Carrying a lower bound's operators from one geometry to the next: two C–N π bonds and one N–H σ bond of protonated hydrogen cyanide with its N–H4 bond stretched to 1.30 Å

Protonated hydrogen cyanide (CH₂N⁺, SMILES C#[NH+]), with its N–H4 bond stretched from 1.02 to 1.30 Å. It lies along z. Bond lengths in Å: C–N 1.13. We keep 6 electrons in 6 atom-centred combinations of RHF/def2-SVP orbitals, and freeze the other 8. They are 1 = sp(N→H4), 2 = s(H4), 3 = px(C), 4 = px(N), 5 = py(C), 6 = py(N).

Let a_p and b_p remove an up and a down electron from orbital p, and E_pq = a_p†a_q + b_p†b_q. Then H = Σ h_pq E_pq + ½ Σ (pq|rs) (E_pq E_rs − δ_qr E_ps) is defined by these rounded integrals, with h_pq = h_qp and (pq|rs) = (qp|rs) = (rs|pq). Any others are set to zero. That can drop small repulsion integrals, apart from their mean field, which we add to h. With that and the rounding, this H is only a model of the active space. Energies are in millihartree.
h11 = −3782, h22 = −2334, h33 = −2535, h44 = −3508, h55 = −2535, h66 = −3508, h12 = −239, h34 = −172, h56 = −172
(11|11) = 892, (11|22) = 460, (11|33) = 333, (11|44) = 706, (11|55) = 333, (11|66) = 706, (22|22) = 754, (22|33) = 204, (22|44) = 356, (22|55) = 204, (22|66) = 356, (33|33) = 646, (33|44) = 387, (33|55) = 579, (33|66) = 376, (44|44) = 757, (44|55) = 376, (44|66) = 679, (55|55) = 646, (55|66) = 387, (66|66) = 757
(12|12) = 12, (13|13) = 4, (14|14) = 85, (15|15) = 4, (16|16) = 85, (24|24) = 3, (26|26) = 3, (34|34) = 7, (35|35) = 34, (46|46) = 39, (56|56) = 7
(11|12) = −8, (11|34) = −21, (11|56) = −21, (22|12) = 9, (22|34) = −6, (22|56) = −6, (33|12) = −2, (33|34) = −2, (33|56) = −2, (44|12) = −15, (44|34) = −8, (44|56) = −7, (55|12) = −2, (55|34) = −2, (55|56) = −2, (66|12) = −15, (66|34) = −7, (66|56) = −8
(13|14) = −12, (15|16) = −12, (34|56) = 5, (35|46) = 5

E₀ is the lowest energy of this finite-basis H for 6 electrons with total spin 0. ⟨H⟩ is linear in the moments γ_pq = ⟨E_pq⟩ and Γ(pq|rs) = ⟨E_pq E_rs⟩ − δ_qr γ_ps, the spin-free one- and two-electron reduced density matrices (RDMs). As H is real, we can take the state to be real, with γ_pq = γ_qp and Γ(pq|rs) = Γ(rs|pq) = Γ(qp|sr). Minimizing ⟨H⟩ over all values of the moments that meet a chosen set of necessary conditions is a semidefinite program, and gives a lower bound (the variational 2-RDM method, or bootstrap).

Our operators are the excitations E_pq, the triplet excitations M_pq = √6 b_p†a_q, the singlet pairs S_pq = b_q a_p + b_p a_q, the triplet pairs T_pq = √6 a_q a_p, the hole pairs S† and T†, and c_p = √2 a_p and c†. The square roots only clear fractions. Averaging a state over all directions of its spin leaves γ and Γ unchanged, so we always do so, for trial states too. Then γ and Γ determine the averages of our operators' products. Normal ordering gives
⟨M_pq†M_rs⟩ = 3δ_pr γ_qs − Γ(qp|rs) − 2Γ(qs|rp)
⟨T_pq†T_rs⟩ = Γ(pr|qs) − Γ(ps|qr)

The N-representability conditions that we impose are:
- Sum rules, two for the number of electrons and one for the total spin: Σ γ_pp = 6, Σ_r Γ(pq|rr) = 5γ_pq and Σ_r Γ(pr|rq) = −γ_pq.
- Box bounds: 0 ≤ γ_pp ≤ 2, 0 ≤ Γ(pp|qq) ≤ 4, and any other γ is within ±1 and Γ within ±2.
- ⟨A†A⟩ ≥ 0 for each single operator A above.
- The square O†O has ⟨O†O⟩ ≥ 0 for every real combination O of the operators in a chosen basis, so that their moment matrix ⟨A†B⟩ is positive semidefinite. It has a block for each type of operator, and the constant 1 counts as type E. Complete blocks give the P (S, T), Q (S†, T†) and G (E, M) conditions.

This H is small enough to diagonalize, so we do that first. To make a trial state, we take the main kets of the exact lowest state, and optimize and round their amplitudes. This trial state, which we don't normalize, gives an upper bound. In its kets, pq creates the singlet pair a_p†b_q† + a_q†b_p†, and pp creates a_p†b_p†.
ψ = 50|11 34 56⟩ + 49|11 34 66⟩ + 48|11 44 56⟩ + 39|12 34 66⟩ + 38|11 33 66⟩ + 38|11 44 55⟩ + 37|12 44 56⟩ + 33|11 44 66⟩ + 31|12 34 56⟩ + 28|12 44 66⟩ + 26|12 33 66⟩ + 25|11 33 56⟩ + 25|11 34 55⟩ + 25|12 44 55⟩ + 16|22 34 66⟩ + 16|22 44 56⟩ + 14|12 33 56⟩ + 14|12 34 55⟩ + 14|22 44 66⟩ + 12|22 34 56⟩ + 10|22 33 66⟩ + 10|22 44 55⟩ + 9|11 33 55⟩ + 5|22 33 56⟩ + 5|22 34 55⟩ + 4|11 35 46⟩ + 4|12 33 55⟩ + 3|13 26 45⟩ + 3|14 23 66⟩ + 3|15 24 36⟩
Its energy is U ≈ −13053.577, and its correlation energy, counted from the determinant of its most occupied natural orbitals, is 98. The orbitals hold 1.44, 0.56, 0.79, 1.21, 0.78 and 1.22 electrons. By the gap we mean U minus the lower bound, and by a gain or loss a rise or fall of the lower bound. We also solve with complete blocks beforehand, and use that bound and E₀ to judge our progress and decide when to stop.

We start from 37 operators, and add 5 by a quick search that, after each solve, takes the candidate with the highest estimated gain per operator. That gives this basis:
Complete blocks: E
Block S: S12, S22, S33, S34, S44
The bound is then −13131.8.

At each step we look for single operators or small groups that would rule out the current minimizer, and shortlist them, mainly by cheap estimates that use ψ. We try each candidate by solving again, and keep the one that raises the bound most per operator. Those that we show or work through are picked afterwards: the winner, and a sample that favours large gains and violations. Choices are made before rounding, and ties or very near ties are broken arbitrarily. Gains, losses and computed bounds follow from the rounded gaps, so a very small gain or loss shows as zero. Moments, matrix entries, weights and other diagnostics are each rounded from unrounded values, so they can disagree in the last digits, or show as zero when small. Numbers are computed in floating point unless they are called proved. Proved bounds are rounded outwards, and the windows between them come from the printed numbers, as do percentages. By the minimizer we mean the optimal moments, taken near their analytic centre if they aren't unique.

In tables, O combines the new operators, and perhaps some already in the basis, so that its square has a negative average at the minimizer.

Steps 1 to 6, showing only what we keep:
step | gap | add | O | ⟨O†O⟩ | in ψ | gain
1 | 78.2 | S55, S56, S66 | S55 − 0.9 S56 + 0.7 S66 | −0.88 | 0.15 | 20.9
2 | 57.3 | S11 | S22 − 0.9 S12 + 0.6 S11 | −0.28 | 0.12 | 4.9
3 | 52.4 | S35, S36, S46 | S35 − 0.8 S36 + 0.7 S46 | −0.62 | 0.16 | 13.6
4 | 38.8 | S45 | S36 − S45 | −0.21 | 0.044 | 3.9
5 | 34.9 | M11, M12, M34, M56 | M12 − 0.3 M11 − 0.2 M34 − 0.2 M56 | −0.40 | 0.13 | 11.2
6 | 23.66 | M21 | M11 + 0.7 M21 + 0.1 M34 | −0.053 | 0.034 | 2.28

With 13 operators added, the gap is 21.38. We stop here, and accept this gap against the 10.77 that complete blocks would leave. We try removing each operator in turn, and drop E22 and S11, which add little. The gap is then 21.41.

The dual solution is a certificate: it writes ⟨H⟩ as the bound plus nonnegative terms, such as weighted squares. A term's slack is its value in ψ, so the slacks add up to the gap and show where the bound, or ψ, falls short. In a tight certificate, an operator's square can therefore have a large weight only if the operator nearly annihilates ψ. A certificate's split into squares isn't unique, so squares that we quote in different places can come from different splits.

The sum-of-squares certificate for the conditions that we chose, rounded to rational numbers and verified in exact arithmetic, proves E₀ ≥ −13075.00. These are some of its main squares:
weight | operator | slack
349 | E55 + 0.91 E33 + 0.46 E66 − 2.66 + … | 1.1
251 | E44 + 0.7 E66 + 0.43 E11 − 2.52 + … | 1.5
143 | E11 − 0.65 E12 + 0.23 E66 − 1.23 + … | 0.4
37 | M11 + 0.74 M21 + 0.09 M34 + 0.09 M56 | 1.6
The sum E55 + E66 counts the electrons in py(C) and py(N) together, and that number fluctuates much less than its parts: its variance is 0 in ψ, against 0.36 for E55 alone.
The operator E11 − 1.6 E12 takes an electron from the antibonding combination of sp(N→H4) and s(H4), φ1 − 1.6φ2 (where φ_p is orbital p), which holds only 0.03 electrons. So its square averages to only 0.12 in ψ, against 2.4 for E11 alone.
The operator M11 + 0.6 M21 puts an electron into the bonding combination of sp(N→H4) and s(H4), φ1 + 0.6φ2, which already holds 1.97 electrons. So its square averages to only 0.056 in ψ, against 1.4 for M11 alone.

With the trial state, we have proved −13075.00 ≤ E₀ ≤ −13053.57, a window of 21.43, or 22% of ψ's correlation energy. Our earlier diagonalization gave E₀ ≈ −13056.92, so the lower bound is off by 18.08 and the upper by 3.35.

The next geometry: two C–N π bonds and one N–H σ bond of protonated hydrogen cyanide with its N–H4 bond stretched to 1.50 Å. We number each geometry's orbitals to match the last as well as we can, by their names, integrals and mean-field density, and carry each operator over by those numbers. H now has these integrals:
h11 = −3694, h22 = −2201, h33 = −2518, h44 = −3465, h55 = −2518, h66 = −3465, h12 = −163, h34 = −173, h56 = −173
(11|11) = 852, (11|22) = 412, (11|33) = 328, (11|44) = 690, (11|55) = 328, (11|66) = 690, (22|22) = 727, (22|33) = 192, (22|44) = 323, (22|55) = 192, (22|66) = 323, (33|33) = 644, (33|44) = 387, (33|55) = 578, (33|66) = 376, (44|44) = 757, (44|55) = 376, (44|66) = 679, (55|55) = 644, (55|66) = 387, (66|66) = 757
(12|12) = 10, (13|13) = 4, (14|14) = 85, (15|15) = 4, (16|16) = 85, (24|24) = 2, (26|26) = 2, (34|34) = 7, (35|35) = 33, (46|46) = 39, (56|56) = 7
(11|12) = −9, (11|34) = −20, (11|56) = −20, (22|34) = −4, (22|56) = −4, (33|12) = −3, (33|34) = −2, (33|56) = −2, (44|12) = −14, (44|34) = −8, (44|56) = −8, (55|12) = −3, (55|34) = −2, (55|56) = −2, (66|12) = −14, (66|34) = −8, (66|56) = −8
(13|14) = −12, (15|16) = −12, (34|56) = 5, (35|46) = 5

As before, we first diagonalize H, solve with complete blocks, and make a trial state:
ψ = 50|11 34 56⟩ + 47|11 34 66⟩ + 47|11 44 56⟩ + 38|11 33 66⟩ + 38|11 44 55⟩ + 37|12 34 66⟩ + 35|12 44 56⟩ + 31|11 44 66⟩ + 29|12 34 56⟩ + 27|12 44 66⟩ + 25|11 33 56⟩ + 25|11 34 55⟩ + 24|12 33 66⟩ + 24|12 44 55⟩ + 13|12 33 56⟩ + 13|12 34 55⟩ + 12|22 34 66⟩ + 12|22 44 56⟩ + 11|22 44 66⟩ + 9|11 33 55⟩ + 9|22 34 56⟩ + 7|22 33 66⟩ + 7|22 44 55⟩ + 4|11 35 46⟩ + 4|12 33 55⟩ + 4|14 23 66⟩ + 3|13 26 45⟩ + 3|15 24 36⟩ + 3|22 33 56⟩ + 3|22 34 55⟩
Its energy is U ≈ −12761.620, and its correlation energy, counted from the determinant of its most occupied natural orbitals, is 101. The orbitals hold 1.48, 0.52, 0.79, 1.21, 0.79 and 1.21 electrons.

With the same 53 operators, the bound is −12785.70 and the gap is 24.08. This is what removing some of them would lose, for the last H and for this one:
operator | loss before | loss now
E24 | 9.6 | 10.3
E31 | 8.19 | 8.1
E43 | 53.3 | 57.0
E56 | 18.0 | 20.1
E61 | 170.2 | 169.2
E63 | 2.20 | 2.31
M56 | 5.24 | 5.35
S66 | 11.0 | 11.0

We add nothing here, and accept this gap against the 11.60 that complete blocks would leave. We try removing each operator in turn, but drop none.

The sum-of-squares certificate for the conditions that we chose, rounded to rational numbers and verified in exact arithmetic, proves E₀ ≥ −12785.71. These are some of its main squares:
weight | operator | slack
295 | E33 + 0.89 E55 + 0.39 E44 − 2.41 + … | 1.3
240 | E66 + 0.71 E44 + 0.43 E11 − 2.53 + … | 1.6
114 | E44 − 0.4 E43 + 0.31 E34 − 1.38 + … | 0.7
28 | M11 + 0.71 M21 + 0.1 M34 + 0.1 M56 | 1.6
The operator E44 − 1.3 E43 takes an electron from the antibonding combination of px(N) and px(C), φ4 − 1.3φ3, which holds only 0.07 electrons. So its square averages to only 0.27 in ψ, against 1.8 for E44 alone.

With the trial state, we have proved −12785.71 ≤ E₀ ≤ −12761.62, a window of 24.09, or 24% of ψ's correlation energy. Our earlier diagonalization gave E₀ ≈ −12765.17, so the lower bound is off by 20.54 and the upper by 3.55.

The next geometry: 6 electrons in 6 orbitals of protonated hydrogen cyanide with its N–H4 bond stretched to 2.10 Å. The orbitals are now 1 = sp(N), 2 = s(H4), 3 = px(C), 4 = px(N), 5 = py(C), 6 = py(N). H now has these integrals:
h11 = −3514, h22 = −1845, h33 = −2483, h44 = −3378, h55 = −2483, h66 = −3378, h12 = −49, h34 = −173, h56 = −173
(11|11) = 780, (11|22) = 302, (11|33) = 322, (11|44) = 662, (11|55) = 322, (11|66) = 662, (22|22) = 683, (22|33) = 162, (22|44) = 247, (22|55) = 162, (22|66) = 247, (33|33) = 640, (33|44) = 387, (33|55) = 574, (33|66) = 376, (44|44) = 755, (44|55) = 376, (44|66) = 677, (55|55) = 640, (55|66) = 387, (66|66) = 755
(12|12) = 4, (13|13) = 4, (14|14) = 85, (15|15) = 4, (16|16) = 85, (34|34) = 7, (35|35) = 33, (46|46) = 39, (56|56) = 7
(11|12) = −9, (11|34) = −19, (11|56) = −19, (22|12) = −11, (22|34) = −2, (22|56) = −2, (33|12) = −3, (33|34) = −3, (33|56) = −3, (44|12) = −10, (44|34) = −9, (44|56) = −8, (55|12) = −3, (55|34) = −3, (55|56) = −3, (66|12) = −10, (66|34) = −8, (66|56) = −9
(13|14) = −11, (15|16) = −11, (34|56) = 5, (35|46) = 5

As before, we first diagonalize H, solve with complete blocks, and make a trial state:
ψ = 50|11 34 56⟩ + 45|11 34 66⟩ + 44|11 44 56⟩ + 38|11 33 66⟩ + 38|11 44 55⟩ + 29|12 34 66⟩ + 29|12 44 56⟩ + 28|11 44 66⟩ + 27|11 33 56⟩ + 27|11 34 55⟩ + 22|12 34 56⟩ + 21|12 44 66⟩ + 18|12 33 66⟩ + 18|12 44 55⟩ + 10|11 33 55⟩ + 10|12 33 56⟩ + 10|12 34 55⟩ + 5|11 35 46⟩ + 4|14 23 66⟩ + 4|16 25 44⟩ + 4|22 34 66⟩ + 4|22 44 56⟩ + 4|22 44 66⟩ + 3|12 33 55⟩ + 3|13 26 45⟩ + 3|15 24 36⟩ + 3|22 34 56⟩ − 3|33 44 66⟩ − 2|33 44 56⟩ − 2|34 55 66⟩
Its energy is U ≈ −12188.532, and its correlation energy, counted from the determinant of its most occupied natural orbitals, is 101. The orbitals hold 1.63, 0.37, 0.82, 1.18, 0.82 and 1.18 electrons.

With the same 53 operators, the bound is −12220.1 and the gap is 31.6. This is what removing some of them would lose, for the last H and for this one:
operator | loss before | loss now
E16 | 179.5 | 181.7
E24 | 10.3 | 13.1
S12 | 5.56 | 7.0
S22 | 16.7 | 15.7
S55 | 20.5 | 19.1
S56 | 20.3 | 19.0

Step 1. The gap is 31.6. We try 15 candidates, and show 7.
Terms with most slack, taking at most one from each block: the square of E16 + 0.56 E61 + 0.5 E26 − 0.4 E15 + … with weight 65 has 5; the square of M12 − 0.19 M34 − 0.19 M56 − 0.16 M11 + … with weight 28 has 2.5; the square of S55 + 0.91 S33 − 0.8 S56 − 0.71 S34 + … with weight 24 has 2.2.
The off-diagonal moments that lower the minimizer's energy most, relative to ψ, are Γ(16|16) = −0.13 (−0.01 in ψ; coefficient 85 in ⟨H⟩, counting every term with this moment), Γ(14|14) = −0.13 (−0.01 in ψ; coefficient 85 in ⟨H⟩), Γ(46|46) = −0.04 (0.00 in ψ; coefficient 39 in ⟨H⟩) and Γ(35|35) = −0.04 (0.00 in ψ; coefficient 33 in ⟨H⟩).
add | O | ⟨O†O⟩ | in ψ | gain
M33 | M12 − 0.8 M34 + 0.6 M33 − 0.2 M56 | −0.22 | 0.15 | 2.7
M33, M55 | M12 − 0.7 M34 − 0.7 M56 + 0.5 M33 + 0.5 M55 | −0.41 | 0.14 | 6.2
M33, M65, M66 | M12 + M65 − 0.9 M66 − 0.5 M56 − 0.1 M33 | −0.50 | 0.052 | 6.8
M55 | M12 − 0.8 M56 + 0.6 M55 − 0.2 M34 | −0.22 | 0.15 | 2.7
M65, M66 | M12 + M65 − 0.9 M66 − 0.5 M56 | −0.47 | 0.075 | 4.5
S11 | S33 − 0.9 S12 + 0.7 S11 + 0.5 S55 − 0.4 S34 | −0.37 | 0.32 | 3.5
S11†, S44†, S66† | S11† + 0.5 S44† + 0.5 S66† | −0.35 | 0.20 | 5.4
We keep S11, which takes a singlet pair from sp(N). The operator S11 − 2.2 S12 takes an electron from the antibonding combination of sp(N) and s(H4), φ1 − 2.2φ2, which holds only 0.05 electrons. So its square averages to only 0.15 in ψ, against 2.5 for S11 alone. The new certificate has S11 in the square of S22 + 0.8 S33 + 0.8 S55 − 0.4 S12 + 0.35 S11 + …, with weight 16, and its cross terms with S11 supply −9.1 of the coefficient −18 of Γ(11|12) in ⟨H⟩.

Step 2. The gap is 28.11. We try 14 candidates, and show 8.
Slack in each block or other part of the certificate, leaving out any that rounds to zero: single operators 0.5, E 18.2, M 3.0, S 6.4.
(a) The minimizer has Γ(56|66) = 0.53 (0.57 in ψ; coefficient −18 in ⟨H⟩) and Γ(34|44) = 0.53 (0.57 in ψ; coefficient −18 in ⟨H⟩). For A = M43, B = M65, C = M44 and D = M66,
⟨A†A⟩ = 3γ33 − 2Γ(33|44) − Γ(34|43) = 0.59
⟨A†B⟩ = −Γ(34|65) − 2Γ(35|64) = −0.148, ⟨B†B⟩ = 3γ55 − 2Γ(55|66) − Γ(56|65) = 0.59
⟨A†C⟩ = 3γ34 − 3Γ(34|44) = 1.09, ⟨B†C⟩ = −Γ(44|56) − 2Γ(45|64) = −0.04, ⟨C†C⟩ = 3γ44 − 3Γ(44|44) = 1.93
⟨A†D⟩ = −Γ(34|66) − 2Γ(36|64) = −0.04, ⟨B†D⟩ = 3γ56 − 3Γ(56|66) = 1.09, ⟨C†D⟩ = −Γ(44|66) − 2Γ(46|64) = 0.16, ⟨D†D⟩ = 3γ66 − 3Γ(66|66) = 1.93
So O = A + B − 0.5C − 0.5D has ⟨O†O⟩ = −0.17, against 0.086 in ψ.
Adding M43, M44, M65 and M66 gains 8.42.
(b) The minimizer has Γ(36|45) = 0.07 (0.00 in ψ; coefficient 0 in ⟨H⟩) and Γ(15|26) = 0.08 (0.01 in ψ; coefficient 0 in ⟨H⟩). For A = T34, B = T56 and C = T12,
⟨A†A⟩ = Γ(33|44) − Γ(34|43) = 0
⟨A†B⟩ = Γ(35|46) − Γ(36|45) = −0.030, ⟨B†B⟩ = Γ(55|66) − Γ(56|65) = 0
⟨A†C⟩ = Γ(13|24) − Γ(14|23) = 0.04, ⟨B†C⟩ = Γ(15|26) − Γ(16|25) = 0.04, ⟨C†C⟩ = Γ(11|22) − Γ(12|21) = 0.09
So O = A + B − 0.6C has ⟨O†O⟩ = −0.12, against 0.026 in ψ.
Adding T12, T34 and T56 gains 1.11.
Gains from other candidates: M33 → 1.73; M43 and M44 → 3.51; M55 → 1.73; M65 → 0.18; M65 and M66 → 3.51; S11†, S44† and S66† → 2.73.
We keep M43, M44, M65 and M66. The operator M44 + 0.8 M34 puts an electron into the bonding combination of px(N) and px(C), φ4 + 0.8φ3, which already holds 1.93 electrons. So its square averages to only 0.20 in ψ, against 1.8 for M44 alone. The new certificate has M44 in the square of M12 + 0.99 M43 + 0.99 M65 − 0.83 M44 − 0.4 M34 + …, with weight 14, and its cross terms with M44 supply −68 of the coefficient −346 of γ34 in ⟨H⟩.

With 5 operators added, the gap is 19.69. We stop here, and accept this gap against the 11.97 that complete blocks would leave. We try removing each operator in turn, and drop E42, E62 and M21, which add little. The gap is then 20.26.

The sum-of-squares certificate for the conditions that we chose, rounded to rational numbers and verified in exact arithmetic, proves E₀ ≥ −12208.80. These are some of its main squares:
weight | operator | slack
249 | E55 + 0.81 E33 + 0.34 E66 − 2.12 + … | 1.6
222 | E44 + 0.75 E66 + 0.54 E11 − 2.66 + … | 1.7
90 | E66 − 0.46 E65 + 0.34 E11 − 1.34 + … | 0.5
79 | E33 + 0.53 E43 − 0.28 E34 − 0.66 + … | 0.6

With the trial state, we have proved −12208.80 ≤ E₀ ≤ −12188.53, a window of 20.27, or 20% of ψ's correlation energy. Our earlier diagonalization gave E₀ ≈ −12191.35, so the lower bound is off by 17.45 and the upper by 2.82.

Here is a summary, with the gap that each H has if we give it the final basis, or complete blocks:
N–H4 in Å | gap at first | added | dropped | kept | gap then | with the final basis | with complete blocks
1.3 | 78.2 | 13 | 2 | 53 | 21.41 | 18.38 | 10.77
1.5 | 24.08 | 0 | 0 | 53 | 24.08 | 19.20 | 11.60
2.1 | 31.6 | 5 | 3 | 55 | 20.26 | 20.26 | 11.97